Ground-state bootstrap of an anharmonic well in a magnetic field

A spinless particle of unit mass and charge moves in ℝ², with ħ = 1, in a uniform field B = 3 across the plane. H = ½(p − A)² + V, with A = ½B(−y, x) and
  V = −0.5x² + x⁴ − 2y² + 0.5y⁴ + 2x²y².
Bound the ground energy E₀ on both sides.

Bounds, including those on V and trial energies, are rounded outwards (lower ones down, upper ones up). Widths, growth factors and percentages come from the printed numbers, and keep two significant digits.

Expanded,
  H = 0.5p_x² + 0.5p_y² − 1.5xp_y + 1.5yp_x + x⁴ + 2x²y² + 0.5y⁴ + 0.625x² − 0.875y².
Means are averaged over the symmetries (x, y) → (−x, −y); y → −y with complex conjugation. The equations of motion are
  i[H, x] = p_x + 1.5y
  i[H, y] = p_y − 1.5x
  i[H, p_x] = 1.5p_y − 4x³ − 4xy² − 1.25x
  i[H, p_y] = −1.5p_x − 4x²y − 2y³ + 1.75y
and stationarity gives
  O = xy: ⟨xp_y⟩ + ⟨yp_x⟩ − 1.5⟨x²⟩ + 1.5⟨y²⟩ = 0
  O = xp_x: ⟨p_x²⟩ + 1.5⟨xp_y⟩ + 1.5⟨yp_x⟩ − 4⟨x⁴⟩ − 4⟨x²y²⟩ − 1.25⟨x²⟩ = 0
  O = yp_y: ⟨p_y²⟩ − 1.5⟨xp_y⟩ − 1.5⟨yp_x⟩ − 4⟨x²y²⟩ − 2⟨y⁴⟩ + 1.75⟨y²⟩ = 0
No operator lowers the ground energy, so ⟨O†[H, O]⟩ ≥ 0:
  O = x − iy: −⟨xp_y⟩ + ⟨yp_x⟩ + 1.5⟨x²⟩ + 1.5⟨y²⟩ + 1 ≥ 0
  O = p_x + ip_y: −1.5⟨p_x²⟩ − 1.5⟨p_y²⟩ + 4⟨x³p_y⟩ − 4⟨x²yp_x⟩ + 4⟨xy²p_y⟩ − 2⟨y³p_x⟩ + 1.25⟨xp_y⟩ + 1.75⟨yp_x⟩ + 8⟨x²⟩ + 5⟨y²⟩ − 0.25 ≥ 0
  O = p_x − ip_y: 1.5⟨p_x²⟩ + 1.5⟨p_y²⟩ − 4⟨x³p_y⟩ + 4⟨x²yp_x⟩ − 4⟨xy²p_y⟩ + 2⟨y³p_x⟩ − 1.25⟨xp_y⟩ − 1.75⟨yp_x⟩ + 8⟨x²⟩ + 5⟨y²⟩ − 0.25 ≥ 0
  O = p_x − ix: −⟨p_x²⟩ + 1.5⟨xp_y⟩ − 1.5⟨yp_x⟩ − 4⟨x⁴⟩ − 4⟨x²y²⟩ + 4.75⟨x²⟩ + 2⟨y²⟩ + 1.125 ≥ 0
  O = p_y − iy: −⟨p_y²⟩ + 1.5⟨xp_y⟩ − 1.5⟨yp_x⟩ − 4⟨x²y²⟩ − 2⟨y⁴⟩ + 2⟨x²⟩ + 4.75⟨y²⟩ − 0.375 ≥ 0
Products of x and p are Weyl-ordered.

The lowest Landau level and V ≥ −2.001, which a sum of squares proves, give E₀ ≥ −0.501. With mixed moments, H equals −0.2 + 0.606x²y² + Σ v†Gv, where the positive pivots of G's Gaussian elimination show that it is a sum of squares:
  v = (y², x², 1), G = [0.5, 0.697, −1.0075; 0.697, 1, −1.4075; −1.0075, −1.4075, 2.093], pivots ≈ 0.50, 0.028, 0.063
    v†Gv = x⁴ + 1.394x²y² + 0.5y⁴ − 2.815x² − 2.015y² + 2.093
  v = (p_y, ip_x, iy, x), G = [0.5, −0.394, −0.643, −0.75; −0.394, 0.5, 0.75, 1.25; −0.643, 0.75, 1.14, 1.81; −0.75, 1.25, 1.81, 3.44], pivots ≈ 0.50, 0.19, 7.3×10⁻⁴, 0.023
    v†Gv = 0.5p_x² + 0.5p_y² − 1.5xp_y + 1.5yp_x + 3.44x² + 1.14y² − 1.893
So E₀ ≥ −0.2.

By themselves, squares O†O with O above weight 2 add nothing, since their leading terms can't cancel. They count in the rows that impose both ⟨O†O⟩ ≥ 0 and ⟨O†[H, O]⟩ ≥ 0. The weights are 1 for x and y and 2 for each momentum. The table has the least and greatest ⟨H⟩ that the constraints allow, for all O up to a weight, from exactly checked semidefinite duals. The width between them is relative to E₀ − min V ≈ 2.86.

constraints | free moments | lower | upper | width | seconds
squares only | 9 | −0.13 | none | — | 0.02
both, weight 2 | 7 | −0.13 | 1.46 | 0.56 | 0.05
both, weight 3 | 15 | 0.776 | 1.14 | 0.13 | 0.08
both, weight 4 | 24 | 0.8578 | 0.905 | 0.017 | 0.2
both, weight 5 | 39 | 0.8595884 | 0.873 | 0.0047 | 0.8
both, weight 6 | 55 | 0.85959317 | 0.8596000 | 2.4×10⁻⁶ | 4
both, weight 7 | 79 | 0.85959318 | 0.85959319 | 3.5×10⁻⁹ | 12

A trial state with 46 oscillator states a mode gives E₀ ≤ 0.85959319. With constraints left out at weight 5, each bound's distance from the opposite end of the best interval, [0.85959318, 0.85959319], grows by the factor in brackets:

restriction | lower | upper
momenta appear in no product | 0.65 (×44000) | 1.22 (×27)
no product of two momenta | 0.8555 (×850) | 0.904 (×3.3)
no O above weight 2 mixes variables | 0.827 (×6800) | 0.97 (×8.2)
⟨O†[H, O]⟩ ≥ 0 only to weight 4, stationarity kept | 0.8578 (×370) | 0.905 (×3.4)
⟨O†O⟩ only to weight 4 | 0.859534 (×12) | 0.880 (×1.5)

With ⟨H⟩ at most the trial state's energy, the constraints bound other means, beside uncertified values.

mean of | certified at weight 5 | an optimum with squares only
L = xp_y − yp_x | [1.28964, 1.28989] | 2.14
x² + y² | [1.31407, 1.31419] | 1.96
x² − y² | [−1.00666, −1.00655] | −1.67
(x² + y²)² | [2.67152, 2.67185] | 3.86

The trial states (x + iy)ᵐ exp(−(x² + y²)/4v) have energies
  m = 0: 0.25/v − 0.25v + 6.5v² ≤ 1.333 at v = 0.27
  m = 1: 0.5/v − 1.5 − 0.5v + 19.5v² ≤ 1.587 at v = 0.24
At B = 0, weight 5 and a trial state put the ground energy in [0.208831, 0.208849], so the diamagnetic shift is in [0.6507441, 0.6507622]. Keeping the zero-field state adds B²⟨x² + y²⟩/8 ≈ 1.339, which is 110% above the shift's upper bound. In other fields, at weight 5:

B | E₀ | ⟨xp_y − yp_x⟩
1.5 | [0.40210, 0.40236] | [0.4095, 0.4102]
4.5 | [1.3815, 1.3854] | [2.718, 2.755]
6 | [1.9477, 1.9511] | [4.020, 4.043]